TM gap above band 1 of a hexagonal photonic crystal of round rods, with plane group p3

Light in the plane of an infinite crystal obeys −∇²E = (2πν)² εE, for the field perpendicular to the plane, where ν is 1 over the vacuum wavelength. The cell is spanned by two unit vectors 120° apart. With centres in fractional coordinates, ε = 12 in a disc of radius 0.05 centred at (1/3, 2/3); ε = 12 in discs of radius 0.11 centred at (0, 0.8), (0.2, 0.2) and (0.8, 0); and ε = 1 elsewhere. Bound max ν₁(k) and min ν₂(k) over the Brillouin zone.

Bounds, including that on |k|, are rounded outwards (lower ones down, upper ones up). So are the percentages that bound gap/midgap, which come from the printed bounds on ν.

Wave vectors are listed in the reciprocal basis, so exp(2πi G·r) is periodic for integers G = (h, j), and |G|² = (4/3)[h² + hj + j²]. The discs fill f = π×0.05²/(√3/2) ≈ 0.009069 and 3×π×0.11²/(√3/2) ≈ 0.1317 of the cell. So ε has mean 2.548 and Fourier coefficients 11 × Σ f F S, where F = 2J₁(x)/x at x = 2π|G| × radius, and S is the mean of exp(−2πi G·r) over the centres. These are the first few, with each entry calculated from unrounded values:

G | G² | x | F | S | coefficient
(1, 0) | 4/3 | 0.36, 0.80 | 0.984, 0.922 | −0.5 − 0.866i, 0.539 | 0.672 − 0.085i
(1, 1) | 4 | 0.63, 1.38 | 0.951, 0.779 | 1, −0.064 + 0.438i | 0.023 + 0.495i
(2, 0) | 16/3 | 0.73, 1.60 | 0.936, 0.714 | −0.5 + 0.866i, −0.206 | −0.260 + 0.081i
(1, 2) | 28/3 | 0.96, 2.11 | 0.889, 0.537 | −0.5 + 0.866i, −0.436 + 0.709i | −0.384 + 0.628i
(2, 1) | 28/3 | 0.96, 2.11 | 0.889, 0.537 | −0.5 − 0.866i, −0.436 + 0.709i | −0.384 + 0.475i
(3, 0) | 12 | 1.09, 2.39 | 0.859, 0.436 | 1, −0.206 | −0.044
(2, 2) | 16 | 1.26, 2.76 | 0.815, 0.305 | 1, −0.436 + 0.709i | −0.111 + 0.313i

Write [g] for a function's matrix in the kept plane waves. Ritz's method, with [ε], gives upper bounds. By Cauchy–Schwarz, multiplication by a positive g is at least the operator that is [1/g]⁻¹ on those waves and 0 on the rest. Apply that to g = c − ε, with a constant c > 12. The omitted waves then decouple and see ε = c. So replacing [ε] by c − [1/g]⁻¹ gives lower bounds, so long as each omitted wave has |k + G|² ≥ cν².

For example, at k = (1/2, 0) keep the two waves with |k + G|² = 1/3, the next having 1. The better standing wave puts 0.1408 + 0.0615 of its square in the discs, so its Ritz value is ν² ≈ (1/3)/(0.2023×12 + 0.7977×1), and ν₁ ≤ 0.322. For ν = 0.239, c ≈ 17.51, and the replacement's larger eigenvalue is c − 1/(0.2023×0.18149 + 0.7977×0.060569) ≈ 5.750, at most |k|²/ν² ≈ 5.836. So ν₁ ≥ 0.239 there.

Symmetry and time reversal leave 1/6 of the zone, a triangle with corners Γ = (0, 0), K′ = (2/3, −1/3) and K = (1/3, 1/3). There |k| ≤ 0.6667, so c = (least omitted |G| − 0.6667)²/0.55², rounded down, serves up to ν = 0.55. Where a coarse search puts the edges:

waves | next G² | c | ν₁ at K′ | ν₂ at M = (1/2, 0) | time
13 | 16/3 | 8.92 | ≤ 0.330, no lower bound | ≤ 0.401, no lower bound | 5 ms
43 | 52/3 | 40.4 | [0.3145, 0.3227] | [0.379, 0.390] | 13 ms
121 | 48 | 129 | [0.3204, 0.3220] | [0.3866, 0.3882] | 66 ms
349 | 388/3 | 378 | [0.32153, 0.32182] | [0.38769, 0.38799] | 1.0 s

With 349 waves, the symmetry points and corners have:

k | vacuum ν² | ν₁ | ν₂
Γ | 0, 4/3 (×6) | [0.000, 0.001] | [0.515, 0.516]
M = (1/2, 0) | 1/3 (×2) | [0.300, 0.301] | [0.387, 0.388]
K′ | 4/9 (×3) | [0.321, 0.322] | [0.424, 0.425]

The quadratic form is convex in k. So on a triangle, the top Ritz value in the centre's lowest state is greatest at a corner, and bounds ν₁ from above. Five triangles give ν₁ ≤ 0.3654:

corners | its ν there
Γ, (1/3, −1/6), (1/6, 1/6) | 0.0172, 0.2056, 0.2056
(1/6, 1/6), (1/3, −1/6), (1/3, 1/12) | 0.2027, 0.2029, 0.2634
(1/6, 1/6), (1/3, 1/12), (1/4, 1/4) | 0.2062, 0.2600, 0.2905
(1/4, 1/4), (1/3, 1/12), K | 0.2881, 0.2691, 0.3497
(1/3, −1/6), K′, K | 0.2264, 0.3631, 0.3654

For ν₂, take the lower-bound form, replace it by its tangent in k at the centre, and add a large penalty, of rank one, on its own lowest state there. The least eigenvalue is then at most ν₂², and concave in k, so it's least at a corner. Five triangles give ν₂ ≥ 0.3586, as the worst cell keeps the better bound that the same test gave on a larger cell, from which it was cut:

corners | its ν there | bound kept from a larger cell
Γ, (1/3, −1/6), (1/6, 1/6) | 0.5093, 0.4521, 0.4521 | –
(1/6, 1/6), (1/3, −1/6), K | 0.4582, 0.4376, 0.3594 | –
(1/3, −1/6), (1/2, −1/4), (1/2, 0) | 0.4536, 0.4211, 0.3510 | 0.3586 on (1/3, −1/6), K′, (1/2, 0)
(1/3, −1/6), (1/2, 0), K | 0.4305, 0.3696, 0.3692 | –
(1/2, −1/4), K′, (1/2, 0) | 0.4169, 0.4082, 0.3640 | –

Now bisect the worst cell repeatedly, each half keeping its parent's bound if that is better.

triangles | max ν₁ ≤ | min ν₂ ≥ | gap/midgap ≥ | time
1 + 1 | 0.3864 | 0.3294 | not proved | 0.4 s
5 + 5 | 0.3654 | 0.3586 | not proved | 2.5 s
20 + 20 | 0.3257 | 0.3836 | 16.3% | 9.7 s
80 + 80 | 0.3219 | 0.3876 | 18.5% | 40 s

So 0.3219 < ν < 0.3876 has no TM mode. Conversely ν₁ ≥ 0.32153 at K′ and ν₂ ≤ 0.38799 at M = (1/2, 0), which encloses both edges and limits the ratio to 18.8%. Before rounding, the cutoff's uncertainty in those two levels makes up nearly all of the enclosures' combined width. The Ritz states of ν₁ at K and ν₂ at M = (1/2, 0) hold 86% and 68% of their electric energy where ε = 12.

TE modes fill this gap: band 1 runs from 0 at Γ to above 0.549 at K′.

With 151 waves and other sizes:

radius | max ν₁ | min ν₂
0.035, 0.095 | [0.352, 0.355] | [0.420, 0.423]
0.045, 0.105 | [0.330, 0.333] | [0.397, 0.400]
0.055, 0.115 | [0.310, 0.313] | [0.375, 0.378]
0.065, 0.125 | [0.293, 0.295] | [0.355, 0.358]

Raising ε anywhere lowers every frequency, so 0.333 < ν < 0.375 stays free of TM modes even if each radius errs independently by up to 0.005.